Saturation field of competing exchange on the J₁–J₂–J₃ triangular lattice, J = (−2, 1, 0.8)

Spins 1/2 sit on the infinite J₁–J₂–J₃ triangular lattice. Its 2D cell has one site (A), and A(1,0) is A shifted by (1,0) cells. Each cell's nine bonds form three symmetry classes:
class 1, J₁ = −2: A–A(1,0), A–A(0,1), A–A(1,−1) (first neighbours, making a connected net)
class 2, J₂ = 1: A–A(1,1), A–A(2,−1), A–A(1,−2) (second neighbours, making separate nets)
class 3, J₃ = 0.8: A–A(2,0), A–A(0,2), A–A(2,−2) (third neighbours, making separate nets)
H = Σ J Sᵢ·Sⱼ − h Σ Sᶻᵢ counts each bond once, with ħ = 1. Bound h*, the least h at which the fully polarized state is a ground state.

Bounds are rounded outwards (lower ones down, upper ones up), and a tiny safety margin can shift even round values. Gaps and percentages come from the printed bounds.

Let p₁, p₂, p₃ average the singlet projector Π = 1/4 − S·S by class, and n average ν = 1/2 − Sᶻ. A cell's energy exceeds the polarized state's by 6p₁ − 3p₂ − 2.4 p₃ + hn. Since 0 ≤ Πᵢⱼ ≤ νᵢ + νⱼ, and the antiferromagnetic couplings sum to 10.8 at A, h* ≤ 10.8.

A magnon is one flipped spin in a Bloch wave.

Each of these optimized states lies below the polarized one for h under its entry, by interval arithmetic.
state | h* ≥
one magnon, with Bloch phases (46°, 92°) per cell | 3.449
one 16-site cluster, repeated by (3,2) (2,−4), with n = 0.09 | 3.230
one 16-site cluster joined by four 4-site gates, repeated by (4,−4) (1,3), with n = 0.10 | 3.229
A search for compact bound states of two, three or four magnons found none that beats one magnon.

Spread the coefficients of 6p₁ − 3p₂ − 2.4 p₃ + hn over a cluster to make an operator W, perhaps with added terms whose weights cancel over equivalent places. If W ≥ 0, then summing its symmetry copies shows that no state lies below the polarized one, so h* ≤ h. Here are six of 50 clusters tried with tuned weights, each the best trade-off of bound and simplicity in its size range, except V, picked as a weaker contrast:
I, a 5-site simplex: A, A(1,0), A(−1,0), A(0,1), A(0,−1)
II, a 5-site simplex with two of its 28 neighbours: A, A(1,0), A(−1,0), A(0,−1), A(1,−1), A(0,−2), A(2,−2)
III, a 5-site simplex with four of its 30 neighbours: A, A(1,0), A(−1,0), A(0,1), A(0,−1), A(1,−1), A(−1,1), A(1,1), A(−1,−1)
IV, a 6-site simplex with six of its 30 neighbours: A, A(1,0), A(−1,0), A(0,−1), A(1,−1), A(1,−2), A(0,1), A(−1,1), A(−1,−1), A(0,−2), A(2,−1), A(2,−2)
V, a 6-site simplex with six of its 31 neighbours: A, A(0,1), A(2,0), A(1,1), A(1,−1), A(2,−1), A(0,−1), A(−1,1), A(0,2), A(2,1), A(3,−1), A(2,−2)
VI, a tetrahedron with ten of its 26 neighbours: A, A(1,0), A(0,1), A(1,1), A(2,−1), A(−1,2), A(2,0), A(1,−1), A(−1,1), A(0,2), A(−1,0), A(0,−1), A(2,1), A(1,2)
The table has the best h at which a search by Newton's method certified each, to 0.001, with the number of free weights in brackets.
cluster | sites | equal weights | tuned weights | added pair terms | added three-site terms | gap relative to 3.449 | seconds
I | 5 | 11.001 | 5.401 (2) | 5.251 (4) | 5.251 (5) | 52% | 0.5
II | 7 | 8.587 | 4.490 (11) | 4.373 (27) | 4.215 (72) | 22% | 3
III | 9 | 6.686 | 4.265 (11) | 4.130 (27) | 3.900 (83) | 13% | 10
IV | 12 | 4.741 | 4.051 (10) | 4.008 (28) | not run | 16% | 10
V | 12 | 5.235 | 4.812 (4) | 4.799 (10) | not run | 39% | 7
VI | 14 | 4.915 | 3.958 (21) | 3.910 (65) | not run | 13% | 42

At h = 4.06, number the sites of IV from 1 to 12 and share out these weights evenly:
Π, class 1, total 6: 2.1 over 1–2, 1–3, 2–5, 3–4, 4–6, 5–6; 1.96 over 1–4, 1–5, 4–5; 2.25 over 1–7, 1–8, 4–9, 4–10, 5–11, 5–12; 0 over 2–7, 2–11, 3–8, 3–9, 6–10, 6–12; −0.31 over 7–8, 9–10, 11–12
Π, class 2, total −3: −0.91 over 1–6, 2–4, 3–5; −1.01 over 1–9, 1–11, 4–8, 4–12, 5–7, 5–10; −1.08 over 2–8, 2–12, 3–7, 3–10, 6–9, 6–11
Π, class 3, total −2.4: −1.19 over 1–10, 1–12, 4–7, 4–11, 5–8, 5–9; −0.69 over 2–3, 2–6, 3–6; −0.52 over 7–11, 8–9, 10–12
ν, total 4.06: 0.21 over 1, 4, 5; 1.54 over 2, 3, 6; 2.31 over 7, 8, 9, 10, 11, 12
With 1 to 6 flipped spins, W's lowest levels are 0.00050, 0.0016, 0.019, 0.077, 0.24, 0.43, and no other sector of flipped spins goes below the least of them. Interval Cholesky factorization proves W ≥ 0.00050 outside the polarized state, where it vanishes, so h* ≤ 4.06. The table's 4.051 comes from a separate certificate at that h, with the weights tuned to seven decimals.

The best upper bound is the table's entry for III with added three-site terms, whose certificate isn't printed. So 3.449 ≤ h* ≤ 3.900. Cluster III closes 94% of the distance from 10.8 to 3.449. No state tried beats the single magnon's 3.449, but the bounds leave room for one.